Weighted clusters for the spin-1/2 J–Q model on a bond-depleted checkerboard lattice, J = (1, 1, 1), Q = 2

Spins 1/2 sit on an infinite checkerboard lattice with 1/3 of its bonds removed. Its 2D cell has four sites (A1, A2, B1, B2), and B2(0,−1) is B2 shifted by (0,−1) cells. Each cell's eight bonds form three symmetry classes:
class 1, J₁ = 1: A1–B1, A1–B2, A2–B1, A2–B2(0,−1) (making chains)
class 2, J₂ = 1: A1–A2(−1,0), A1–A2(−1,1) (making chains)
class 3, J₃ = 1: B1–B1(1,0), B2–B2(1,0) (making chains)
H = Σ J Sᵢ·Sⱼ − Q Σ R counts each bond once, with Q = 2 and ħ = 1. Each cell has a term R on the rings A1–A2(−1,0)–B1(−1,0)–B1 and A1–A2(−1,1)–B2(−1,0)–B2. On a ring 1–2–3–4, R = Π₁₂Π₃₄ + Π₁₄Π₂₃, with the singlet projector Πᵢⱼ = 1/4 − Sᵢ·Sⱼ. Bound the ground-state energy per site, e.

Bounds are rounded outwards (lower ones down, upper ones up). Unless stated otherwise, gaps and percentages come from the printed numbers.

Let c₁, c₂, c₃ be the means of ⟨S·S⟩ over each class and r that of ⟨R⟩ over the rings. Then e = c₁ + 0.5 c₂ + 0.5 c₃ − r. One bond has S·S = −3/4, 1/4 at total spin 0, 1, with levels −0.75, 0.25. R lies between 0 and 3/2. Term by term, e ≥ −2 × 0.75 − (1/2) × 3 = −3.0000.

Any state bounds e from above. These repeat a unit along the given cell vectors, perhaps with commuting or disjoint gates on top, so that interval arithmetic can evaluate them on the infinite lattice.
optimized unit | repeated by | e ≤
eight unentangled spins | (2,0) (0,1) | −1 + 10⁻⁶
one 16-site cluster | (2,1) (2,−1) | −1.2995
one 16-site cluster joined by four 4-site gates | (2,1) (2,−1) | −1.4051

For Anderson's cluster bound, spread one cell's total couplings, 4 for c₁, 2 for c₂, 2 for c₃ and −4 for r, over the matching terms in a cluster, to make an operator W. Averaged over its symmetry copies, ⟨W⟩ = 4e in the ground state, so e ≥ λ/4 for its lowest eigenvalue λ. The weights can be tuned, and other terms added with weights that cancel over equivalent places, since neither changes that average. These are five of 46 clusters tried with tuned weights, each the best trade-off of bound and simplicity in its size range, except V, picked as a weaker contrast:
I, a class-1 bond with four of its six neighbours: A1, B1, A2(−1,0), B1(−1,0), B2, B1(1,0)
II, a class-1 bond with its six neighbours: A1, B1, A2(−1,0), B1(−1,0), B2, A2, A2(−1,1), B1(1,0)
III, A1 with its four neighbours and six further sites: A1, B1, B2, A2(−1,0), A2(−1,1), B1(−1,0), B2(−1,0), A2, A2(0,1), B1(1,0), B2(1,0)
IV, B1 with its four neighbours and eight further sites: B1, A1, A2, B1(1,0), B1(−1,0), A1(1,0), A2(−1,0), B2, B2(0,−1), A1(1,−1), A2(−1,1), B2(−1,0), B2(1,−1)
V, a hexagon with six of its ten neighbours and one further site: A1, B1, B1(1,0), A1(1,0), B2(1,0), B2, A2(1,0), A2(1,1), A1(2,0), A2, A2(0,1), A2(−1,0), A2(−1,1)

The table has certified lower bounds on e, with the number of free weights in brackets. The gap is from a row's best bound to the best trial state's energy, relative to 1.2801, that state's depth below the infinite-temperature energy −0.125.
cluster | sites | bonds by class | equal weights | tuned weights | added pair terms | added four-site terms | gap | seconds
I | 6 | 3+1+2 | −2.2401 | −1.9121 (3) | −1.8917 (5) | none free | 38% | <0.1
II | 8 | 4+2+2 | −2.0640 | −1.6754 (5) | −1.6754 (12) | −1.6754 (24) | 21% | 0.1
III | 11 | 6+2+4 | −1.8276 | −1.6134 (3) | −1.5787 (12) | −1.5687 (45) | 13% | 1
IV | 13 | 8+4+4 | −1.8921 | −1.5938 (6) | −1.5639 (18) | not run | 12% | 2
V | 13 | 8+6+2 | −1.8805 | −1.7681 (5) | −1.7258 (22) | not run | 25% | 1
On IV, tuned weights close 61% of the gap from −1.8921 and added pair terms 6.1%. The 11 sites of III beat the 13 of V by 0.1571.

Number the sites of IV from 1 to 13. Each row's terms share its weight evenly.
for | terms | equal weight | mean in a ground state of that W | tuned weight
c₁ | 1–2, 1–3 | 1 | −0.272 | 5.3
c₁ | 2–8, 3–9 | 1 | −0.396 | 1.4
c₁ | 4–6, 5–7 | 1 | −0.589 | −1.9
c₁ | 10–13, 11–12 | 1 | −0.499 | −0.8
c₂ | 2–7, 3–6 | 1 | −0.263 | 0.4
c₂ | 2–11, 3–10 | 1 | −0.396 | 1.6
c₃ | 1–4, 1–5 | 1 | −0.337 | 2.8
c₃ | 8–12, 9–13 | 1 | −0.499 | −0.8
r | 2–7–5–1, 6–3–1–4 | −2 | 0.906 | −2.8
r | 2–11–12–8, 10–3–9–13 | −2 | 1.253 | −1.2
Equal weights let r be 0.906 on 2–7–5–1 but 1.253 on the equivalent 2–11–12–8. Tuning gives these two terms the weights −1.4 and −0.60, and both means become 0.890 in a mixture of the tuned W's lowest states. For total Sᶻ = 1/2, 3/2, 5/2, 7/2, 9/2, W's lowest levels are −6.3777, −6.3777, −6.3660, −6.0784, −4.9109, and no other sector goes below the least of them. With these rounded weights, interval Cholesky factorization proves W ≥ −6.3778, so e ≥ −1.5945. The table's −1.5938 comes from a separate certificate, with the weights tuned to seven decimals.

That optimum still tells apart operators that the lattice makes equivalent. Added terms equalize the sets (a), (b) and (c) in turn, each the best of up to four tried, using eight of the twelve further free weights.
set | added terms | mean just before its turn | weight
(a) | S·S on 1–12, 1–13 | −0.115 | 0.699
(a) | S·S on 4–8, 5–9 | −0.293 | −0.353
(a) | S·S on 4–9, 5–8 | −0.223 | −0.346
(b) | S·S on 2–9, 3–8 | −0.136 | 0.69
(b) | S·S on 4–10, 5–11 | −0.254 | −0.552
(b) | S·S on 6–13, 7–12 | −0.204 | −0.138
(c) | S·S on 1–6, 1–7 | 0.188 | 0.032
(c) | S·S on 2–5, 3–4 | 0.187 | −0.246
(c) | S·S on 2–12, 3–13 | 0.182 | −0.287
(c) | S·S on 6–8, 7–9 | 0.188 | −0.074
(c) | S·S on 8–11, 9–10 | 0.226 | 0.575
The ten earlier weights are now 5.231, 1.682, −1.986, −0.927, 0.401, 1.599, 2.955, −0.955, −2.755, −1.245. With this rounding, W ≥ −6.2667, so e ≥ −1.5667, a gain of 0.0278. With unrounded weights, the three steps bring 61.7%, 25.5% and 12.8% of the gain. The table's −1.5639 comes from a separate certificate, with all 18 free weights tuned to seven decimals.

The best lower bound is the table's entry for IV with added pair terms, whose certificate isn't printed. So −1.5639 ≤ e ≤ −1.4051, which is 0.4051 to 0.5639 below the unentangled state's −1. Diagonalizing 16 sites with periods (2,1) (2,−1) gives an uncertified −1.5453.
uncertified mean | optimum of cluster IV | best trial state | difference × coefficient in e
c₁ | −0.3265 | −0.3236 | 0.0029
c₂ | −0.3549 | −0.3203 | 0.0173
c₃ | −0.3633 | −0.3214 | 0.0210
r | 0.8782 | 0.7607 | 0.1175
The last column adds up to 0.1587, which differs from cluster IV's gap of 0.1588 owing to rounding.

Retuning cluster IV, without added terms, at other values of Q gives these bounds, beside its uncertified means:
Q | e ≥ | c₁ | c₂ | c₃ | r
0.5 | −0.9358 | −0.35 | −0.37 | −0.38 | 0.86
1 | −1.1523 | −0.34 | −0.37 | −0.38 | 0.87
1.5 | −1.3720 | −0.34 | −0.37 | −0.37 | 0.88
2.5 | −1.8168 | −0.33 | −0.36 | −0.37 | 0.89
3 | −2.0409 | −0.33 | −0.36 | −0.37 | 0.90
4 | −2.4910 | −0.33 | −0.36 | −0.36 | 0.90
Used as a trial state at another Q, the original ground state has energy e + (−0.5 r)(Q − 2), which can't be below that row's bound. Since e ≤ −1.4051, Q = 4 gives r ≤ (−2.4910 + 1.4051)/(−1) ≤ 1.086 and Q = 0.5 gives r ≥ (−0.9358 + 1.4051)/0.75 ≥ 0.625.